Eight particles with an exponential well in two dimensions: the lowest level of each permutation symmetry

Eight particles of equal mass move in the two-dimensional continuum at zero total momentum, with H = Σpᵢ²/2m + Σv(rᵢⱼ) over 28 pairs and v(r) = −4 exp(−r). Units are ħ = m = 1. Functions of their positions are sorted by Young diagrams, from the symmetric [8] to the antisymmetric [1,1,1,1,1,1,1,1]. Bound the bottom E of the spectrum for each diagram with at most four rows. Which orderings follow?

Bounds and ranges are rounded outwards (lower ends down, upper ends up). Gaps come from the printed numbers.

Pairs. At zero total momentum H is the sum over pairs of ap² + v with a = 2/8 (Hall–Post), so an even pair is above that operator's lowest even level, and an odd pair above its lowest odd one (0 if there is none). These are at least −1.776 and −0.736. On average, even pairs outnumber odd ones by the diagram's content, Σ(column − row).
Stars. H is also half the sum, over each choice of a central particle, of the others moving independently around it in ap² + v with a = 1/7 (Lévy-Leblond). They must fill its levels as if each column of the diagram were one kind of fermion. Let Fₙ be the sum of the lowest n states; labels such as 1p count the levels within a partial wave. A column of length n then contributes [(8 − n)Fₙ + nFₙ₋₁]/2. The lowest states are at or above −2.081 (1s), −1.112 (1p ×2) and −0.679 (2s).
diagram | content | even, odd pairs | pairs: E ≥
[8] | 28 | 28, 0 | −49.73
[7,1] | 20 | 24, 4 | −45.57
[6,2] | 14 | 21, 7 | −42.45
[6,1,1] | 12 | 20, 8 | −41.41
[5,3] | 10 | 19, 9 | −40.37
[5,2,1] | 7 | 17.5, 10.5 | −38.81
[5,1,1,1] | 4 | 16, 12 | −37.25
[4,4] | 8 | 18, 10 | −39.33
[4,3,1] | 4 | 16, 12 | −37.25
[4,2,2] | 2 | 15, 13 | −36.21
[4,2,1,1] | 0 | 14, 14 | −35.17
[3,3,2] | 0 | 14, 14 | −35.17
[3,3,1,1] | −2 | 13, 15 | −34.13
[3,2,2,1] | −4 | 12, 16 | −33.09
[2,2,2,2] | −8 | 10, 18 | −31.01
Stars beat pairs for none of these; for [2,2,2,2] they give 4 F₄ + 4 F₃ ≥ −37.16.

Upper bounds come from one determinant for each column, a product that has exactly that symmetry because the columns fill nested sets of oscillator orbitals, the lowest being exp(−r²/2s), filled in the order x, y, xx, xy, …. With Q quanta, their internal kinetic energy is (Q + 7)/2s, and their potential energy is a sum of Talmi integrals Iₖ, the means of v in the densities r²ᵏ exp(−r²/2s). As v is concave in r², any tangent α + λr² lies above it, and that solvable problem bounds E from the same side (envelope theory). The gap to the best lower bound is relative to the size of the lower bound.
diagram | Q | ⟨V⟩ | s | E ≤ | envelope: E ≤ | gap
[8] | 0 | 28I₀ | 0.215 | −49.12 | −42.04 | 1.2%
[7,1] | 1 | 24I₀ + 4I₁ | 0.237 | −44.57 | −36.97 | 2.2%
[6,2] | 2 | (83/4)I₀ + (13/2)I₁ + (3/4)I₂ | 0.259 | −40.36 | −32.34 | 4.9%
[6,1,1] | 2 | 20I₀ + 8I₁ | 0.258 | −40.16 | −32.34 | 3.0%
[5,3] | 3 | (73/4)I₀ + (15/2)I₁ + (9/4)I₂ | 0.282 | −36.48 | −28.10 | 9.6%
[5,2,1] | 3 | 17I₀ + 10I₁ + I₂ | 0.28 | −36.15 | −28.10 | 6.9%
[5,1,1,1] | 4 | (31/2)I₀ + (45/4)I₁ − I₂ + (9/4)I₃ | 0.306 | −32.93 | −24.21 | 12%
[4,4] | 4 | (33/2)I₀ + 7I₁ + (9/2)I₂ | 0.306 | −32.94 | −24.21 | 16%
[4,3,1] | 4 | (59/4)I₀ + (21/2)I₁ + (11/4)I₂ | 0.304 | −32.47 | −24.21 | 13%
[4,2,2] | 4 | 14I₀ + 12I₁ + 2I₂ | 0.303 | −32.27 | −24.21 | 11%
[4,2,1,1] | 5 | (209/16)I₀ + (209/16)I₁ − (21/16)I₂ + (51/16)I₃ | 0.33 | −29.43 | −20.63 | 16%
[3,3,2] | 5 | 12I₀ + 12I₁ + 4I₂ | 0.327 | −28.76 | −20.63 | 18%
[3,3,1,1] | 6 | (91/8)I₀ + (107/8)I₁ − (7/8)I₂ + (33/8)I₃ | 0.357 | −26.25 | −17.33 | 23%
[3,2,2,1] | 6 | (83/8)I₀ + (117/8)I₁ − (3/8)I₂ + (27/8)I₃ | 0.355 | −25.88 | −17.33 | 22%
[2,2,2,2] | 8 | (489/64)I₀ + (255/16)I₁ − (37/32)I₂ + (63/16)I₃ + (105/64)I₄ | 0.415 | −20.35 | −11.52 | 34%

What follows. The bounds order 62 of the 105 pairs of diagrams, through chains of these steps: [8] is below [7,1]; [7,1] is below [6,2], [6,1,1] and [5,3]; [6,2] and [6,1,1] are below [5,2,1], [5,1,1,1], [4,4], [4,3,1] and [4,2,2]; [5,3] is below [4,2,2], [4,2,1,1], [3,3,2], [3,3,1,1] and [3,2,2,1]; [5,2,1] is below [4,2,1,1], [3,3,2], [3,3,1,1], [3,2,2,1] and [2,2,2,2]; [5,1,1,1], [4,4], [4,3,1] and [4,2,2] are below [2,2,2,2]. Among them is [6,1,1] < [4,4], where neither diagram comes from the other by moving boxes downwards. The step from [8] to [7,1] costs between 3.5 and 5.2.